Weighted clusters for the spin-1/2 Heisenberg model on the stacked martini lattice, J = (1, 1, 1, 1)

Spins 1/2 sit on the infinite stacked martini lattice (identical layers directly above each other). Its 3D cell has four sites (A1 to A3, B), and B(0,−1,0) is B shifted by (0,−1,0) cells. Each cell's ten bonds form four symmetry classes:
class 1, J₁ = 1: A1–A2, A1–A3, A2–A3 (in a layer, making triangles)
class 2, J₂ = 1: A1–B(0,−1,0), A2–B(−1,0,0), A3–B (in a layer, making three-arm stars)
class 3, J₃ = 1: A1–A1(0,0,1), A2–A2(0,0,1), A3–A3(0,0,1) (between layers, making chains)
class 4, J₄ = 1: B–B(0,0,1) (between layers, making chains)
H = Σ J Sᵢ·Sⱼ counts each bond once, with ħ = 1. Bound the ground-state energy per site, e.

Bounds are rounded outwards (lower ones down, upper ones up). Unless stated otherwise, gaps and percentages come from the printed numbers.

Let c₁, c₂, c₃, c₄ be the means of ⟨S·S⟩ over each class. Then e = 0.75 c₁ + 0.75 c₂ + 0.75 c₃ + 0.25 c₄. Adding angular momenta shows 2c₁ + c₂ + 2c₃ ≥ −7/4 on a five-arm star (A1, A2, A3, A1(0,0,1), A1(0,0,−1), B(0,−1,0)) and 3c₂ + 2c₄ ≥ −7/4 on a five-arm star (B, A3, A1(0,1,0), A2(1,0,0), B(0,0,1), B(0,0,−1)). Multiplying by 0.375 and 0.125 and summing gives e ≥ −0.8750.

Any state bounds e from above. These repeat a unit along the given cell vectors, perhaps with commuting or disjoint gates on top, so that interval arithmetic can evaluate them on the infinite lattice.
optimized unit | repeated by | e ≤
16 unentangled spins | (1,0,1) (1,−2,1) (0,0,2) | −0.5206
16 spins with 40 commuting gates exp(−iθSᶻSᶻ), one a bond, in local axes | (1,0,1) (1,−2,1) (0,0,2) | −0.6585
one 16-site cluster | (1,0,0) (0,1,1) (0,0,4) | −0.6253
one 16-site cluster joined by four 4-site gates | (1,0,0) (0,1,1) (0,0,4) | −0.6703

For Anderson's cluster bound, spread one cell's total couplings, 3 for c₁, 3 for c₂, 3 for c₃ and 1 for c₄, over the matching terms in a cluster, to make an operator W. Averaged over its symmetry copies, ⟨W⟩ = 4e in the ground state, so e ≥ λ/4 for its lowest eigenvalue λ. The weights can be tuned, and other terms added with weights that cancel over equivalent places, since neither changes that average. These are six of 40 clusters tried with tuned weights, each the best trade-off of bound and simplicity in its size range, except V, picked as a weaker contrast:
I, a class-3 bond with four of its eight neighbours: A1, A1(0,0,1), B(0,−1,0), B(0,−1,1), A2, A3
II, A1 with its five neighbours and three further sites: A1, A3, A2, B(0,−1,0), A1(0,0,1), A1(0,0,−1), A2(1,−1,0), B(0,−1,1), B(0,−1,−1)
III, A1 with its five neighbours and four further sites: A1, B(0,−1,0), A2, A3, A1(0,0,1), A1(0,0,−1), B(0,−1,1), B(0,−1,−1), A3(0,−1,0), A2(1,−1,0)
IV, A1 with its five neighbours and six further sites: A1, B(0,−1,0), A2, A3, A1(0,0,1), A1(0,0,−1), B(0,−1,1), B(0,−1,−1), A3(0,−1,0), A2(1,−1,0), A1(0,0,2), A1(0,0,−2)
V, B with four of its five neighbours and eight further sites: B, A3, A2(1,0,0), B(0,0,1), B(0,0,−1), A1, A1(1,0,0), A2, A3(1,0,0), A3(0,0,1), A3(0,0,−1), A2(1,0,1), A2(1,0,−1)
VI, A1 with its five neighbours and ten further sites: A1, B(0,−1,0), A2, A3, A1(0,0,1), A1(0,0,−1), B(0,−1,1), B(0,−1,−1), A3(0,−1,0), A2(1,−1,0), A1(0,0,2), A1(0,0,−2), A2(0,0,1), A2(0,0,−1), A3(0,0,1), A3(0,0,−1)

The table has certified lower bounds on e, with the number of free weights in brackets. The gap is from a row's best bound to the best trial state's energy, relative to that energy's magnitude, 0.6703.
cluster | sites | bonds by class | equal weights | tuned weights | added pair terms | added four-site terms | gap | seconds
I | 6 | 3+2+1+1 | −1.0757 | −0.9515 (2) | −0.9515 (3) | none free | 42% | <0.1
II | 9 | 3+4+2+2 | −0.9255 | −0.8041 (4) | −0.8032 (9) | −0.8031 (51) | 20% | 0.2
III | 10 | 3+5+2+2 | −0.8992 | −0.7882 (3) | −0.7819 (6) | −0.7818 (15) | 17% | 0.3
IV | 12 | 3+5+4+2 | −0.8502 | −0.7731 (4) | −0.7607 (10) | −0.7600 (37) | 13% | 1
V | 13 | 6+6+4+2 | −0.8902 | −0.7820 (3) | −0.7747 (8) | not run | 16% | 0.9
VI | 16 | 9+5+8+2 | −0.8103 | −0.7551 (7) | −0.7374 (21) | not run | 10% | 19
On VI, tuned weights close 39% of the gap from −0.8103 and added pair terms 13%. The 12 sites of IV beat the 13 of V by 0.0147.

Number the sites of VI from 1 to 16. Each row's terms share its weight evenly.
for | terms | equal weight | mean in a ground state of that W | tuned weight
c₁ | 1–3, 1–4 | 2/3 | −0.108 | 1.18
c₁ | 3–4 | 1/3 | −0.272 | 0.34
c₁ | 5–13, 5–15, 6–14, 6–16 | 4/3 | −0.052 | 1.17
c₁ | 13–15, 14–16 | 2/3 | −0.481 | 0.31
c₂ | 1–2 | 0.6 | −0.341 | 1.21
c₂ | 2–9, 2–10 | 1.2 | −0.381 | 1.14
c₂ | 5–7, 6–8 | 1.2 | −0.511 | 0.65
c₃ | 1–5, 1–6 | 0.75 | −0.293 | 2.01
c₃ | 3–13, 3–14, 4–15, 4–16 | 1.5 | −0.428 | 0.28
c₃ | 5–11, 6–12 | 0.75 | −0.367 | 0.71
c₄ | 2–7, 2–8 | 1 | −0.275 | 1
Equal weights let c₁ be −0.481 on 13–15 but −0.052 on the equivalent 5–13. Tuning gives these two terms the weights 0.16 and 0.29, and both means become −0.181 in a mixture of the tuned W's lowest states. For total Sᶻ = 0, 1, 2, 3, 4, W's lowest levels are −3.0206, −3.0206, −3.0206, −3.0196, −2.9226, and no other sector goes below the least of them. With these rounded weights, interval Cholesky factorization proves W ≥ −3.0206, so e ≥ −0.7552. The table's −0.7551 comes from a separate certificate, with the weights tuned to seven decimals.

That optimum still tells apart operators that the lattice makes equivalent. Added terms equalize the sets (a), (b) and (c) in turn, each the best of up to four tried, using seven of the 14 further free weights.
set | added terms | mean just before its turn | weight
(a) | S·S on 1–13, 1–14, 1–15, 1–16 | 0.117 | −0.449
(a) | S·S on 3–5, 3–6, 4–5, 4–6 | 0.129 | 0.45
(a) | S·S on 3–15, 3–16, 4–13, 4–14 | 0.070 | −0.487
(a) | S·S on 11–13, 11–15, 12–14, 12–16 | 0.139 | 0.486
(b) | S·S on 1–7, 1–8 | 0.220 | 0.213
(b) | S·S on 2–5, 2–6 | 0.205 | −1.061
(b) | S·S on 7–9, 7–10, 8–9, 8–10 | 0.240 | 0.61
(b) | S·S on 7–11, 8–12 | 0.230 | 0.238
(c) | S·S on 1–9, 1–10 | 0.201 | −0.221
(c) | S·S on 9–10 | 0.250 | 0.221
The eleven earlier weights are now 1.127, 0.104, 1.514, 0.255, 1.022, 1.279, 0.699, 1.989, 0.075, 0.936, 1. With this rounding, W ≥ −2.9600, so e ≥ −0.7400, a gain of 0.0152. With unrounded weights, the three steps bring 45%, 40% and 15% of the gain. The table's −0.7374 comes from a separate certificate, with all 21 free weights tuned to seven decimals.

The best lower bound is the table's entry for VI with added pair terms, whose certificate isn't printed. So −0.7374 ≤ e ≤ −0.6703, which is 0.1497 to 0.2168 below the unentangled state's −0.5206. Diagonalizing 16 sites with periods (1,0,1) (1,−1,−1) (0,1,−2) gives an uncertified −0.7262.
uncertified mean | optimum of cluster VI | best trial state | difference × coefficient in e
c₁ | −0.1786 | −0.1538 | 0.0186
c₂ | −0.3376 | −0.2879 | 0.0373
c₃ | −0.3626 | −0.3475 | 0.0113
c₄ | −0.3129 | −0.3139 | −0.0003
The last column adds up to 0.0669, which differs from cluster VI's gap of 0.0671 owing to rounding.

Retuning cluster IV, without added terms, at other values of J₂ gives these bounds, beside its uncertified means:
J₂ | e ≥ | c₁ | c₂ | c₃ | c₄
0.25 | −0.6184 | −0.20 | −0.17 | −0.42 | −0.48
0.5 | −0.6584 | −0.20 | −0.25 | −0.41 | −0.43
0.75 | −0.7116 | −0.20 | −0.31 | −0.39 | −0.38
1.25 | −0.8399 | −0.20 | −0.37 | −0.37 | −0.30
1.5 | −0.9099 | −0.20 | −0.38 | −0.36 | −0.27
2 | −1.0556 | −0.19 | −0.40 | −0.35 | −0.23
Used as a trial state at another J₂, the original ground state has energy e + (0.75 c₂)(J₂ − 1), which can't be below that row's bound. Since e ≤ −0.6703, J₂ = 2 gives c₂ ≥ (−1.0556 + 0.6703)/0.75 ≥ −0.514 and J₂ = 0.25 gives c₂ ≤ (−0.6184 + 0.6703)/(−0.5625) ≤ −0.092.